Umbrella motion of dichlorofluoroborane

Let x measure the pyramidal distortion at B in dichlorofluoroborane (SMILES FB(Cl)Cl), as mass-weighted distance from planarity along a relaxed path, in units of 1.2 √u Å. In cm⁻¹, on the whole line,

H = −11.7 d²/dx² + V, V = 6070x² − 350x⁴ + 60x⁶.

V was fitted to MP2/def2-TZVPP energies for |x| ≤ 1.4 (rms error 1 cm⁻¹); the rounded numbers define H. Bound the lowest even and odd levels, E₀ and E₁, and their difference δ. All claims are about this model, not about experiment.

Bounds, including derived ones and any figure marked "at most", are rounded outwards (lower ones down, upper ones up). Widths, ratios and the percentage come from the printed numbers.

V has a single minimum, at x = 0, with harmonic quantum 533.0. A tangent to V as a function of x² is an oscillator that lies under it:

V ≈ −0.34 + 5559.7x² + (0.04 + 60x²)(x² − 2.917)².

Dropping the last term gives E₀ ≥ 254.7, from −0.34 + √(11.7·5559.7). That falls short of the best upper bound below by 4.2% of the zero-point energy, 266.0. The tangent at x² = 2.917 gives E₁ ≥ 764.7, from −0.34 + 3√(11.7·5559.7).

Bazley and Fox keep part of what was dropped: R² ≥ RPR for any projector P. For that take

V = −2387.02 + 6225.8x² + (142 + 60x²)(x² − 4.1)².

Its oscillator has states |n⟩ at −2387.02 + 269.892(2n + 1), and R = x² − 4.1 has ⟨n|R|n⟩ = 0.02168(2n + 1) − 4.1 and ⟨n + 2|R|n⟩ = 0.02168√((n + 1)(n + 2)). The rest of V is 142R² + 60(xR)². With P on the first N states of a given parity (in the last square, on x times those), only finitely many levels move. For N = 1, R|0⟩ = −4.078|0⟩ + 0.03065|2⟩ and xR|1⟩ = −0.5941|0⟩ − 0.8266|2⟩ + 0.01563|4⟩, so the even block is

[265.89, 11.71, −0.56; 11.71, −996.43, −0.78; −0.56, −0.78, 42.03],

with lowest eigenvalue at least −996.6; the first unmoved even level is 1122. The smaller of the two bounds E₀, and is still below the tangent bound. Upper ends in the table are Ritz values in the same N + 2 states.

N | E₀ | E₁ | δ | width/final δ | time
1 | [−997, 266] | [−459, 798] | [−725, 1795] | 4.7 | 7 ms
2 | [119, 266] | [655, 798] | [389, 679] | 0.55 | 7 ms
3 | [265.99533054, 265.99533103] | [797.0021287, 797.0021314] | [531.00679, 531.00681] | 3.8×10⁻⁸ | 9 ms
4 | [265.995331020, 265.995331022] | [797.002131387, 797.002131391] | [531.00680, 531.00681] | 1.9×10⁻⁸ | 8 ms

The two brackets separate at N = 2. At N = 2 the lower bound on E₀ is off by at most 150 and the upper one by at most 0.0047. The last row also gives E₂ in [1326.0703, 1326.0704] and E₃ in [1853.2594, 1853.2596]. So the fundamental of dichlorofluoroborane is 0.9963 times the harmonic one, and the next spacing, in [529.06816, 529.06827], is provably smaller than δ.

With the same V and other masses, and R chosen afresh for each:

change | kinetic coefficient | N | E₀ | δ | lower end/531.00680
half the mass | 23.4 | 4 | [375.888, 375.889] | [749.83, 749.84] | 1.41
a quarter of the mass | 46.8 | 4 | [531.024, 531.025] | [1058.2, 1058.3] | 1.99

Gaps and ratios use the printed bounds unless stated. Intermediate decimals and uncertified values are each rounded from full precision. The final bounds are the row N = 4, and the worked block is the row N = 1.